Ground state of 27 particles with the Riesz repulsion 1/r² in a 3D harmonic trap

27 identical classical particles move in 3 dimensions, each with the energy U = ρ²/2 at distance ρ from the centre. Each of the 351 pairs adds v = 1/r², with r the straight-line distance. Enclose the lowest energy E₀ over all configurations.

Bounds are rounded outwards (lower ones down, upper ones up). Gaps come from the printed bounds.

The tangent in r² at r = 2.72 gives v ≥ 0.27032 − 0.01827r² (rounded outwards). As Σ_pairs r² ≤ 27 Σρ², each particle is left with U − 0.49329ρ² ≥ 0, and E₀ ≥ 94.8.

The best of 600 numerical descents (point group C3), with its particles grouped by ρ, and with distances and energies from the unrounded positions:
particles | ρ | nearest r | ΣU | Σv within
4 | 0.9 to 0.94 | 1.47 to 1.51 | 1.736 | 2.594
23 | 2.1 to 2.36 | 1.47 to 1.64 | 57.532 | 37.309
Pairs between rows add 19.365. The total, verified and rounded up, gives E₀ ≤ 118.54.

Let K(x, x′) = Σ_m K_m(ρ, ρ′) P_m(cos γ), with Legendre polynomials of the angle γ at the centre. If each K_m is a positive semidefinite form in a few functions of ρ, then Σ_ij K, with i = j included, is a sum of squares. Subtracting it and sharing the one-body terms among the pairs gives E₀ ≥ 351 min [v − 2K(x, x′) + W(x) + W(x′)] with W = [U − K(x, x)]/26. With functions adapted to the trial configuration above, a semidefinite program picks K at sampled positions, and the minimum is then bounded rigorously on small cells, and far out by the growth of U. Its dual, the relaxed optimum, is a pair distribution that no configuration need have. The table gives its (uncertified) particle count and mean ρ in zones cut midway between the rows above. Gaps are relative to 27a|v′(a)| = 22.2, with a = 1.56 the median nearest distance.
functions for m = 0, 1, … | relaxed optimum | lower bound | gap | seconds
3 1 1 1 | 12.07 at 1.43, 14.93 at 2.13 | 104.6 | 63% | 4.0
4 2 2 1 1 1 | 0.93 at 0.64, 26.07 at 2.03 | 114.07 | 20% | 4.4
5 3 3 2 2 1 1 1 | 4.24 at 1.06, 22.76 at 2.21 | 117.73 | 3.6% | 5.1
6 4 4 3 3 2 2 1 1 1 | 4.03 at 0.95, 22.97 at 2.23 | 118.27 | 1.2% | 5.9
7 5 4 4 4 3 3 2 2 1 1 1 1 | 4.02 at 0.94, 22.98 at 2.23 | 118.33 | 0.95% | 5.6

A harmonic costs nothing on a thin shell where its own sum vanishes. On the trial's largest row, the unrounded angles give Σ_ij P_m(cos γ) = 0.003, 0.02, 0.31, 0.51, 0.25, 0.84, 5.02, 64.04, 86.21, 12.43, 4.32, 1.99 for m = 1 to 12. Of the best kernel's gap of 0.21 (with shares from unrounded values), 27% is the trial's Σ_ij K, led by m = 7 (9%), m = 4 (6%) and m = 6 (4%). Passing from sampled positions to whole cells loses 14%, and the rest is pairs above the minimum.

The number n of particles with ρ < 1.5 is 4 in the trial and 4.02 in the best kernel's relaxed optimum. Once n is fixed, pairs with two, one or no particles there can have separate minima. For n = 4 a new kernel gives 6 × 0.33938 + 92 × 0.33673 + 253 × 0.33727 ≥ 118.34. One more kernel is made for n = 0 to 3 together and one for n = 5 to 27 together (20 s in all), and each n takes the best bound from any kernel, the earlier ones included:
n | E, at least
0 | 118.56
1 | 118.53
2 | 118.48
3 | 118.40
4 | 118.34
5 | 118.41
6 | 118.50
7 to 27 | 118.60
Bounds above 118.54 rule out all but n = 1 to 6 for a ground state. In all, 118.34 ≤ E₀ ≤ 118.54, a gap of 0.90% against the tangent's 107%.